# Aronszajn's intermediate Hamiltonians, which keep a few squares of a positive perturbation: one C–H σ bond and one C–N π bond of the molecule C=NN1CC1 with its H6–C1–N2–N3 dihedral at 50°

The molecule C₃H₆N₂ (SMILES C=NN1CC1, with its heavy atoms numbered from the left), turned about its C1–N2 bond so that the dihedral H6–C1–N2–N3 is 50° (from 6°). Bond lengths in Å: C1–N2 1.26; C1–H7 1.08. We keep 4 electrons in 4 localized RHF/6-31G orbitals, and freeze the other 34. Filled in the mean field: 1 = σ(C1–H7), 2 = π(C1–N2). Empty: 3 = π*(C1–N2), 4 = σ*(C1–H7). The exchange integrals (pq|pq) listed below are rounded up, to keep the repulsion positive.

H = Σ h_pq E_pq + ½ Σ (pq|rs) (E_pq E_rs − δ_qr E_ps), where E_pq = a†_p↑ a_q↑ + a†_p↓ a_q↓. It is defined by these rounded integrals, in millihartree, with h_pq = h_qp and (pq|rs) = (qp|rs) = (rs|pq). Any others are zero.
h11 = −2137, h22 = −1679, h33 = −1388, h44 = −1223, h12 = 61, h13 = 16, h14 = −143, h23 = −142, h24 = 10, h34 = −49
(11|11) = 696, (11|22) = 379, (11|33) = 402, (11|44) = 644, (22|22) = 494, (22|33) = 499, (22|44) = 374, (33|33) = 524, (33|44) = 396, (44|44) = 644
(12|12) = 20, (13|13) = 26, (14|14) = 159, (23|23) = 157, (24|24) = 12, (34|34) = 18
(11|12) = −7, (11|13) = −10, (11|14) = 8, (11|23) = 102, (11|24) = −2, (11|34) = −4, (22|12) = −6, (22|13) = −4, (22|14) = 74, (22|23) = −40, (22|24) = −3, (22|34) = −7, (33|12) = −4, (33|13) = −4, (33|14) = 87, (33|23) = −32, (33|24) = −1, (33|34) = −8, (44|12) = −6, (44|13) = −8, (44|14) = −13, (44|23) = 95, (44|24) = −2, (44|34) = −5
(12|13) = 21, (12|14) = 4, (12|23) = −1, (12|24) = 13, (12|34) = 15, (13|14) = 4, (13|23) = −3, (13|24) = 14, (13|34) = 18, (14|23) = 34, (14|24) = 1, (23|24) = −3, (23|34) = −1, (24|34) = 13

Proved bounds are rounded outwards, and the gaps between them come from the printed numbers. Means, estimates and other approximate numbers below are rounded one at a time, so a list of them can miss its exact total in the last digit, and one that shows as zero may just be small.

Let E be the lowest energy of 4 electrons in a singlet. The plan is to write H = B + V, where B's spectrum is known and V is positive, and then to keep just enough of V. We use the whole space to decide what to keep. But the proof needs V's action on only a few states, so it also works when there are infinitely many, provided that B has only finitely many levels, and no continuum, below E. Write n1 = E_11, T12 = E_12 + E_21 and so on.

## A trial state

H is small enough to diagonalize numerically, so we use the ground state and its energy to choose a short trial state, allowing up to nine configurations and 30 determinants in all. For an upper bound, mix these configurations, where |20↑↓⟩ means a†_1↑ a†_1↓ a†_3↑ a†_4↓ acting on the vacuum, and so on:
φ1 = |2200⟩
φ2 = |2020⟩
φ3 = |0202⟩
φ4 = |↑↓↑↓⟩ − |↑↓↓↑⟩ − |↓↑↑↓⟩ + |↓↑↓↑⟩
φ5 = |0022⟩
φ6 = |20↑↓⟩ − |20↓↑⟩
φ7 = |0220⟩
φ8 = |↑↓20⟩ − |↓↑20⟩
φ9 = |02↑↓⟩ − |02↓↑⟩
The determinant |2200⟩ has the energy −2·2137 − 2·1679 + 696 + 494 + 4·379 − 2·20 = −4966. By the Slater–Condon rules, the lower triangle of ⟨φi|H + 4966|φj⟩ is
φ1: 0
φ2: 157, 692
φ3: 159, 0, 1772
φ4: −96, −8, −8, 4376
φ5: 0, 159, 157, −96, 2460
φ6: −6, −138, 0, 180, −8, 2196
φ7: 26, 20, 18, 32, 12, 0, 1532
φ8: 6, 98, 0, −274, 2, 32, 100, 1832
φ9: 8, 0, −130, 184, 6, 40, −136, −8, 2964
Take ψ = 200 φ1 − 44 φ2 − 18 φ3 + 4 φ4 + 4 φ5 − 2 φ6 − 3 φ7 + 2 φ8 − 2 φ9. Then ⟨ψ|H + 4966|ψ⟩ = −2159884 and ⟨ψ|ψ⟩ = 42373, so E ≤ −4966 − 2159884/42373 ≤ −5016.9.

## Choosing the solvable part

Taking V to be the whole repulsion would leave a lowest energy of about −7793, which is far too low. So put only the repulsion of the density's fluctuation into V. That is ½ Σ (pq|rs) δE_pq δE_rs, with each δE measured from its mean in φ1, and an exact Cholesky factorization shows that it is a sum of squares. What it leaves of H is
−3896 − 437.5 n1 − 274.5 n2 + 51.5 n3 + 396.5 n4 + 42.5 T12 − 4.5 T13 + 8 T14 + T23 + T24 − 65 T34
Squaring a_p ± a_q and its adjoint bounds each ±T_pq by n_p + n_q, by 4 − n_p − n_q, and so by 2. Use the first if φ1 has fewer than two electrons in p and q, the second if it has more, and otherwise 2. Putting those squares into V too leaves
B = −4095 − 395 n1 − 232 n2 − 13.5 n3 + 331.5 n4

From here on, measure energies from −4966, so that the upper bound from ψ is −50.9. With the occupations written in a row, the lowest of B's 20 singlet levels are
−383 for 2200, −164.5 for 2110, −1.5 for 1210, 54 for 2020, 180.5 for 2101
Each square that we keep will have rank one, so adding it to B can lift only one level past a given energy. So a tight bound needs a square for each level of B below E. If no level lies between E and the energy of ψ, that is two squares.

## Keeping one square

Since V = H − B is positive, the Cauchy–Schwarz inequality gives V ≥ V|ψ⟩⟨ψ|V/⟨ψ|V|ψ⟩. More generally, for several states u,
V ≥ Σ V|u_j⟩ (S⁻¹)_jk ⟨u_k|V, with S_jk = ⟨u_j|V|u_k⟩,
because the difference is (1 − R)† V (1 − R), for R = Σ |u_j⟩ (S⁻¹)_jk ⟨u_k|V. Call B plus the right-hand side H′. It acts on each u just as H does, so it is best to start with a good trial state.
For the normalized ψ, V has a mean of about 298, and Vψ has a length of about 341, with 90% of its weight on 2200 and 8.1% on 0202, leaving out any smaller parts.

The lowest levels of H′ are now about −164.5, −51.5 and −1.5. In its lowest state, the part of V that has been left out has a mean of about 657.4.

## The second square

Let w be the lowest state of H′, normalized, and V′ the part of V that is left out. Adding a state χ to the u raises the energy of w by ⟨χ|V′|w⟩²/⟨χ|V′|χ⟩, but the lowest level can't rise past the present second one. For each new square, we evaluate that formula for every configuration of up to six determinants that the u don't already span. The leading candidates are those in the top three, either by that formula or by their weight in w. Here are the leading candidates out of 20 configurations, with computed values.

|2200⟩: weight 0.000 in w, raises its energy by 0.3, new lowest level −164.4
|2↑↓0⟩ − |2↓↑0⟩: weight 1.000 in w, raises its energy by 657.4, new lowest level −51.5
|2↑0↓⟩ − |2↓0↑⟩: weight 0.000 in w, raises its energy by 9.0, new lowest level −161.2
|2020⟩: weight 0.000 in w, raises its energy by 0.3, new lowest level −164.4
|0↑↓2⟩ − |0↓↑2⟩: weight 0.000 in w, raises its energy by 25.9, new lowest level −149.2

Take χ1 = |2↑↓0⟩ − |2↓↑0⟩. For the normalized χ1, V has a mean of about 658, and Vχ1 has a length of about 687, with 91% of its weight on 2110 and 5.4% on 0112, leaving out any smaller parts.

The lowest levels of H′ are now about −51.5, −2.8 and 59.7. In its lowest state, the part of V that has been left out has a mean of about 1.0.
The lowest level is now within about 12% of the upper bound, which is our rule for stopping.

## Proving the bound

Completing squares in two different orders shows that the number of levels of H′ below L is the number of levels of B below L, less the number of negative eigenvalues of the Weinstein–Aronszajn matrix
W_jk = S_jk + ⟨u_j|V (B − L)⁻¹ V|u_k⟩.
Take L = −51.6, which has two levels of B below it. With the states as written, and not normalized, the lower triangle of W is about
ψ: −4517
χ1: 2825, −6132
Gaussian elimination in exact arithmetic, on the unrounded matrix, gives pivots of about −4517 and −4365, of which two are negative. So H′ has no level below L, and E ≥ −4966 − 51.6 = −5017.6.

## Result

So −5017.6 ≤ E ≤ −5016.9 is proved for this Hamiltonian. The window is 0.7 millihartree wide, against the 50.9 by which the upper bound lies below the mean-field determinant. Diagonalizing in floating point gives E ≈ −5017.2, which isn't part of the proof.

# The same method for 5 electrons in 4 orbitals of CH₃S···H···H with H1 1.37 Å from S and 1.48 Å from H7

The reacting complex CH₃S···H···H, with H1 1.37 Å from S and 1.48 Å from H7, in a straight line. We keep 5 electrons in 4 localized ROHF/cc-pVDZ orbitals of the doublet, and freeze the other 22. Filled in the mean field: 1 = sp(S), 2 = σ(H1–S). Half filled: 3 = s(H7). Empty: 4 = σ*(H1–S). The exchange integrals (pq|pq) listed below are rounded up, to keep the repulsion positive.

H = Σ h_pq E_pq + ½ Σ (pq|rs) (E_pq E_rs − δ_qr E_ps), where E_pq = a†_p↑ a_q↑ + a†_p↓ a_q↓. It is defined by these rounded integrals, in units of 5 millihartree, with h_pq = h_qp and (pq|rs) = (qp|rs) = (rs|pq). Any others are zero.
h11 = −424, h22 = −458, h33 = −283, h44 = −304, h12 = −41, h13 = 4, h14 = 24, h23 = 14, h24 = 2, h34 = −27
(11|11) = 115, (11|22) = 72, (11|33) = 36, (11|44) = 75, (22|22) = 123, (22|33) = 59, (22|44) = 108, (33|33) = 120, (33|44) = 61, (44|44) = 105
(12|12) = 5, (13|13) = 2, (14|14) = 9, (23|23) = 5, (24|24) = 26, (34|34) = 7
(11|12) = 1, (11|13) = 5, (11|14) = 3, (11|23) = −9, (11|24) = −16, (11|34) = 10, (22|12) = 7, (22|13) = −3, (22|14) = −13, (22|23) = −9, (22|24) = 12, (22|34) = 7, (33|13) = −6, (33|14) = −4, (33|23) = 12, (33|24) = 10, (33|34) = −16, (44|12) = 4, (44|13) = −1, (44|14) = −8, (44|23) = −6, (44|24) = 14, (44|34) = 6
(12|13) = −1, (12|14) = −5, (12|23) = −2, (12|24) = −3, (12|34) = 1, (13|14) = 3, (13|23) = −1, (13|24) = −2, (13|34) = 1, (14|23) = 1, (14|24) = −2, (23|24) = 4, (23|34) = −4, (24|34) = −3

Let E be the lowest energy of 5 electrons in a doublet.

## A trial state

H is small enough to diagonalize numerically, so we use the ground state and its energy to choose a short trial state, allowing up to nine configurations and 30 determinants in all. For an upper bound, mix these configurations, where |22↑0⟩ means a†_1↑ a†_1↓ a†_2↑ a†_2↓ a†_3↑ acting on the vacuum, and so on:
φ1 = |22↑0⟩
φ2 = |20↑2⟩
φ3 = |2↑↑↓⟩ − 2|2↑↓↑⟩ + |2↓↑↑⟩
φ4 = |02↑2⟩
φ5 = |↑↓↑2⟩ − |↓↑↑2⟩
φ6 = |202↑⟩
φ7 = |2↑02⟩
φ8 = |↑↑2↓⟩ − |↑↓2↑⟩
φ9 = |022↑⟩
The determinant |22↑0⟩ has the energy −2·424 − 2·458 − 283 + 115 + 123 + 4·72 + 2·36 + 2·59 − 2·5 − 2 − 5 = −1348. By the Slater–Condon rules, the lower triangle of ⟨φi|H + 1348|φj⟩ is
φ1: 0
φ2: 26, 296
φ3: 12, −12, 768
φ4: 9, 5, 0, 377
φ5: 4, −59, −3, −47, 589
φ6: −4, 20, −18, 0, −1, 261
φ7: 3, −12, 9, 1, −8, 4, 265
φ8: 5, 5, −6, 2, −25, 37, 1, 576
φ9: −3, 0, −3, 27, −4, 5, 0, 25, 336
Take ψ = 200 φ1 − 19 φ2 − 3 φ3 − 5 φ4 − 4 φ5 + 5 φ6 − 3 φ7 − 2 φ8 + 2 φ9. Then ⟨ψ|H + 1348|ψ⟩ = −126591 and ⟨ψ|ψ⟩ = 40518, so E ≤ −1348 − 126591/40518 ≤ −1351.12.

## Choosing the solvable part

Taking V to be the whole repulsion would leave a lowest energy of about −2094, which is far too low. So put only the repulsion of the density's fluctuation into V. That is ½ Σ (pq|rs) δE_pq δE_rs, with each δE measured from its mean in φ1, and an exact Cholesky factorization shows that it is a sum of squares. What it leaves of H is
−1014 − 79.5 n1 − 88.5 n2 − 40 n3 + 49.5 n4 − 27.5 T12 + 3.5 T13 + 3.5 T14 − 9.5 T23 − 4.5 T24 − 7.5 T34
Squaring a_p ± a_q and its adjoint bounds each ±T_pq by n_p + n_q, by 4 − n_p − n_q, and so by 2. Use the first if φ1 has fewer than two electrons in p and q, the second if it has more, and otherwise 2. Putting those squares into V too leaves
B = −1192 − 48.5 n1 − 51.5 n2 − 34.5 n3 + 42 n4

From here on, measure energies from −1348, so that the upper bound from ψ is −3.12. With the occupations written in a row, the lowest of B's 20 doublet levels are
−78.5 for 2210, −64.5 for 1220, −61.5 for 2120, −2 for 2201, 12 for 1211 (two states), 15 for 2111 (two states)
Each square that we keep will have rank one, so adding it to B can lift only one level past a given energy. So a tight bound needs a square for each level of B below E. If no level lies between E and the energy of ψ, that is three squares.

## Keeping one square

For the normalized ψ, V has a mean of about 73.2, and Vψ has a length of about 75.7, with 98% of its weight on 2210 and 1.7% on 2012, leaving out any smaller parts.

The lowest levels of H′ are now about −64.50, −61.50 and −3.61. In its lowest state, the part of V that has been left out has a mean of about 184.50.

## The second square

Here are the leading candidates out of 20 configurations, with computed values.

|22↑0⟩: weight 0.000 in w, raises its energy by 0.07, new lowest level −64.47
|2↑20⟩: weight 0.000 in w, raises its energy by 6.25, new lowest level −64.39
|↑220⟩: weight 1.000 in w, raises its energy by 184.50, new lowest level −61.59
2|↑2↑↓⟩ − |↑2↓↑⟩ − |↓2↑↑⟩: weight 0.000 in w, raises its energy by 5.22, new lowest level −62.84

Take χ1 = |↑220⟩. For the normalized χ1, V has a mean of about 184.5, and Vχ1 has a length of about 195.8, with 89% of its weight on 1220, 3.2% on 1121, 3.2% on 1211 and 2.7% on 2120, leaving out any smaller parts.

The lowest levels of H′ are now about −61.59, −3.63 and −1.99. In its lowest state, the part of V that has been left out has a mean of about 154.10.

## The third square

|22↑0⟩: weight 0.000 in w, raises its energy by 0.30, new lowest level −61.45
|2↑20⟩: weight 0.970 in w, raises its energy by 154.10, new lowest level −3.77
|2↑↓↑⟩ − |2↓↑↑⟩: weight 0.000 in w, raises its energy by 2.96, new lowest level −60.53
2|2↑↑↓⟩ − |2↑↓↑⟩ − |2↓↑↑⟩: weight 0.000 in w, raises its energy by 3.46, new lowest level −60.44
2|↑2↑↓⟩ − |↑2↓↑⟩ − |↓2↑↑⟩: weight 0.000 in w, raises its energy by 0.15, new lowest level −61.54

Take χ2 = |2↑20⟩. For the normalized χ2, V has a mean of about 164.5, and Vχ2 has a length of about 171.1, with 92% of its weight on 2120, 3.5% on 1220 and 3.1% on 2111, leaving out any smaller parts.

The lowest levels of H′ are now about −3.77, −2.07 and 5.32. In its lowest state, the part of V that has been left out has a mean of about 9.05.

## The fourth square

|22↑0⟩: weight 0.903 in w, raises its energy by 0.01, new lowest level −3.77
|220↑⟩: weight 0.028 in w, raises its energy by 3.09, new lowest level −3.73
|↑2↓↑⟩ − |↓2↑↑⟩: weight 0.018 in w, raises its energy by 2.06, new lowest level −3.59
2|↑2↑↓⟩ − |↑2↓↑⟩ − |↓2↑↑⟩: weight 0.015 in w, raises its energy by 1.49, new lowest level −3.66

Take χ3 = |↑2↓↑⟩ − |↓2↑↑⟩. For the normalized χ3, V has a mean of about 140.0, and Vχ3 has a length of about 147.2, with 90% of its weight on 1211, 3.2% on 1112, 3.1% on 2111 and 1.9% on 1220, leaving out any smaller parts.

The lowest levels of H′ are now about −3.59, −2.04 and 6.13. In its lowest state, the part of V that has been left out has a mean of about 8.91.

## The fifth square

|22↑0⟩: weight 0.904 in w, raises its energy by 0.00, new lowest level −3.59
|220↑⟩: weight 0.048 in w, raises its energy by 5.66, new lowest level −3.52
2|2↑↑↓⟩ − |2↑↓↑⟩ − |2↓↑↑⟩: weight 0.015 in w, raises its energy by 0.79, new lowest level −3.51
2|↑2↑↓⟩ − |↑2↓↑⟩ − |↓2↑↑⟩: weight 0.013 in w, raises its energy by 1.35, new lowest level −3.48

Take χ4 = 2|↑2↑↓⟩ − |↑2↓↑⟩ − |↓2↑↑⟩. For the normalized χ4, V has a mean of about 152.0, and Vχ4 has a length of about 161.8, with 88% of its weight on 1211, 4.8% on 1112, 3.0% on 1220 and 2.6% on 2111, leaving out any smaller parts.

The lowest levels of H′ are now about −3.48, −2.04 and 8.69. In its lowest state, the part of V that has been left out has a mean of about 7.63.
The lowest level is now within about 12% of the upper bound, which is our rule for stopping.

## Proving the bound

Take L = −3.49, which has three levels of B below it. With the states as written, and not normalized, the lower triangle of W is about
ψ: 4903
χ1: 529.6, −264.7
χ2: −765.0, −153.0, −253.7
χ3: 4375, 205.6, 61.12, 2937
χ4: −5117, −568.2, −46.91, 136.9, 10099
Gaussian elimination in exact arithmetic, on the unrounded matrix, gives pivots of about 4903, −322, −358, 1054 and −847, of which three are negative. So H′ has no level below L, and E ≥ −1348 − 3.49 = −1351.49.

## Result

So −1351.49 ≤ E ≤ −1351.12 is proved for this Hamiltonian. The window is 0.37 wide (about 1.9 millihartree), against the 3.12 by which the upper bound lies below the mean-field determinant. Diagonalizing in floating point gives E ≈ −1351.19, which isn't part of the proof.

# The same method for 5 electrons in 4 orbitals of CH₃S···H···H with H1 1.73 Å from S and 0.89 Å from H7

The reacting complex CH₃S···H···H, with H1 1.73 Å from S and 0.89 Å from H7, in a straight line. We keep 5 electrons in 4 localized ROHF/cc-pVDZ orbitals of the doublet, and freeze the other 22. Filled in the mean field: 1 = s(S), 2 = σ(H1–H7). Half filled: 3 = p(S) − s(H7). Empty: 4 = σ*(H1–H7). The exchange integrals (pq|pq) listed below are rounded up, to keep the repulsion positive.

H = Σ h_pq E_pq + ½ Σ (pq|rs) (E_pq E_rs − δ_qr E_ps), where E_pq = a†_p↑ a_q↑ + a†_p↓ a_q↓. It is defined by these rounded integrals, in units of 5 millihartree, with h_pq = h_qp and (pq|rs) = (qp|rs) = (rs|pq). Any others are zero.
h11 = −444, h22 = −398, h33 = −349, h44 = −263, h12 = −23, h13 = −21, h14 = 12, h23 = −22, h24 = −32, h34 = 7
(11|11) = 111, (11|22) = 53, (11|33) = 86, (11|44) = 57, (22|22) = 115, (22|33) = 65, (22|44) = 113, (33|33) = 82, (33|44) = 67, (44|44) = 119
(12|12) = 3, (13|13) = 17, (14|14) = 4, (23|23) = 14, (24|24) = 28, (34|34) = 12
(11|12) = 3, (11|13) = −3, (11|14) = −8, (11|23) = 16, (11|24) = 5, (11|34) = −15, (22|12) = 1, (22|13) = 13, (22|14) = 2, (22|23) = −14, (22|24) = 12, (22|34) = 13, (33|12) = 2, (33|13) = 1, (33|14) = −3, (33|23) = 9, (33|24) = 3, (33|34) = −8, (44|12) = 1, (44|13) = 12, (44|14) = 2, (44|23) = −12, (44|24) = 12, (44|34) = 14
(12|13) = 5, (12|14) = −2, (12|23) = 3, (12|24) = 4, (12|34) = −2, (13|14) = −4, (13|24) = 3, (13|34) = 3, (14|23) = −3, (14|24) = −1, (14|34) = 3, (23|24) = 7, (23|34) = −10, (24|34) = −6

Let E be the lowest energy of 5 electrons in a doublet.

## A trial state

H is small enough to diagonalize numerically, so we use the ground state and its energy to choose a short trial state, allowing up to nine configurations and 30 determinants in all. For an upper bound, mix these configurations, where |22↑0⟩ means a†_1↑ a†_1↓ a†_2↑ a†_2↓ a†_3↑ acting on the vacuum, and so on:
φ1 = |22↑0⟩
φ2 = |20↑2⟩
φ3 = |2↑↑↓⟩ − 2|2↑↓↑⟩ + |2↓↑↑⟩
φ4 = |202↑⟩
φ5 = |↑↑2↓⟩ − |↓↑2↑⟩
φ6 = |2↑02⟩
φ7 = |↑2↑↓⟩ − 2|↑2↓↑⟩ + |↓2↑↑⟩
φ8 = |↑↓↑2⟩ − |↓↑↑2⟩
φ9 = |2↑20⟩
The determinant |22↑0⟩ has the energy −2·444 − 2·398 − 349 + 111 + 115 + 4·53 + 2·86 + 2·65 − 2·3 − 17 − 14 = −1330. By the Slater–Condon rules, the lower triangle of ⟨φi|H + 1330|φj⟩ is
φ1: 0
φ2: 28, 294
φ3: 30, −30, 846
φ4: −7, 13, −24, 216
φ5: −9, −1, −21, −13, 427
φ6: 6, −13, 24, 10, 6, 269
φ7: −9, 0, 96, 9, −33, 15, 1383
φ8: 2, −30, −9, 1, −26, −4, 30, 707
φ9: 0, 6, −63, −4, 10, 12, 6, 3, 68
Take ψ = 200 φ1 − 20 φ2 − 8 φ3 + 7 φ4 + 4 φ5 − 5 φ6 + 2 φ7 − φ8 − 4 φ9. Then ⟨ψ|H + 1330|ψ⟩ = −189902 and ⟨ψ|ψ⟩ = 40932, so E ≤ −1330 − 189902/40932 ≤ −1334.63.

## Choosing the solvable part

Taking V to be the whole repulsion would leave a lowest energy of about −2060, which is far too low. So put only the repulsion of the density's fluctuation into V. That is ½ Σ (pq|rs) δE_pq δE_rs, with each δE measured from its mean in φ1, and an exact Cholesky factorization shows that it is a sum of squares. What it leaves of H is
−1007 − 97.5 n1 − 77 n2 − 27.5 n3 + 62.5 n4 − 14.5 T12 − 2 T13 − 3.5 T14 − 6 T23 − T24 − 9.5 T34
Squaring a_p ± a_q and its adjoint bounds each ±T_pq by n_p + n_q, by 4 − n_p − n_q, and so by 2. Use the first if φ1 has fewer than two electrons in p and q, the second if it has more, and otherwise 2. Putting those squares into V too leaves
B = −1106 − 81 n1 − 56.5 n2 − 29 n3 + 53 n4

From here on, measure energies from −1330, so that the upper bound from ψ is −4.63. With the occupations written in a row, the lowest of B's 20 doublet levels are
−80 for 2210, −52.5 for 2120, −28 for 1220, 2 for 2201, 29.5 for 2111 (two states), 54 for 1211 (two states)
Each square that we keep will have rank one, so adding it to B can lift only one level past a given energy. So a tight bound needs a square for each level of B below E. If no level lies between E and the energy of ψ, that is three squares.

## Keeping one square

For the normalized ψ, V has a mean of about 71.7, and Vψ has a length of about 76.3, with 95% of its weight on 2210 and 3.5% on 2012, leaving out any smaller parts.

The lowest levels of H′ are now about −52.50, −28.01 and −5.28. In its lowest state, the part of V that has been left out has a mean of about 120.50.

## The second square

Here are the leading candidates out of 20 configurations, with computed values.

|22↑0⟩: weight 0.000 in w, raises its energy by 0.20, new lowest level −52.40
|2↑20⟩: weight 1.000 in w, raises its energy by 120.50, new lowest level −28.49
|2↑↓↑⟩ − |2↓↑↑⟩: weight 0.000 in w, raises its energy by 3.21, new lowest level −51.30
2|2↑↑↓⟩ − |2↑↓↑⟩ − |2↓↑↑⟩: weight 0.000 in w, raises its energy by 2.20, new lowest level −51.69
|20↑2⟩: weight 0.000 in w, raises its energy by 0.26, new lowest level −52.36

Take χ1 = |2↑20⟩. For the normalized χ1, V has a mean of about 120.5, and Vχ1 has a length of about 125.9, with 92% of its weight on 2120 and 4.3% on 2111, leaving out any smaller parts.

The lowest levels of H′ are now about −28.49, −5.31 and 1.73. In its lowest state, the part of V that has been left out has a mean of about 102.17.

## The third square

|22↑0⟩: weight 0.000 in w, raises its energy by 0.04, new lowest level −28.47
|2↑↓↑⟩ − |2↓↑↑⟩: weight 0.000 in w, raises its energy by 0.01, new lowest level −28.48
|↑220⟩: weight 0.974 in w, raises its energy by 102.14, new lowest level −5.35
|↑202⟩: weight 0.000 in w, raises its energy by 0.52, new lowest level −28.30
|↑022⟩: weight 0.000 in w, raises its energy by 4.19, new lowest level −26.26

Take χ2 = |↑220⟩. For the normalized χ2, V has a mean of about 107.0, and Vχ2 has a length of about 113.3, with 89% of its weight on 1220, 6.1% on 1022 and 1.8% on 2120, leaving out any smaller parts.

The lowest levels of H′ are now about −5.35, 1.46 and 19.48. In its lowest state, the part of V that has been left out has a mean of about 8.09.

## The fourth square

|22↑0⟩: weight 0.908 in w, raises its energy by 0.08, new lowest level −5.32
|220↑⟩: weight 0.066 in w, raises its energy by 7.77, new lowest level −4.91
|2↑↓↑⟩ − |2↓↑↑⟩: weight 0.005 in w, raises its energy by 0.58, new lowest level −5.24
|20↑2⟩: weight 0.009 in w, raises its energy by 0.02, new lowest level −5.34

Take χ3 = |220↑⟩. For the normalized χ3, V has a mean of about 121.0, and Vχ3 has a length of about 127.7, with 90% of its weight on 2201, 4.3% on 2111 and 1.8% on 0221, leaving out any smaller parts.

The lowest levels of H′ are now about −4.91, 16.63 and 28.92. In its lowest state, the part of V that has been left out has a mean of about 0.37.
The lowest level is now within about 12% of the upper bound, which is our rule for stopping.

## Proving the bound

Take L = −4.92, which has three levels of B below it. With the states as written, and not normalized, the lower triangle of W is about
ψ: 15795
χ1: −477, −157
χ2: 508, −98.8, −384
χ3: −6168, 141, −46.6, 2265
Gaussian elimination in exact arithmetic, on the unrounded matrix, gives pivots of about 15795, −171, −360 and −48, of which three are negative. So H′ has no level below L, and E ≥ −1330 − 4.92 = −1334.92.

## Result

So −1334.92 ≤ E ≤ −1334.63 is proved for this Hamiltonian. The window is 0.29 wide (about 1.4 millihartree), against the 4.63 by which the upper bound lies below the mean-field determinant. Diagonalizing in floating point gives E ≈ −1334.77, which isn't part of the proof.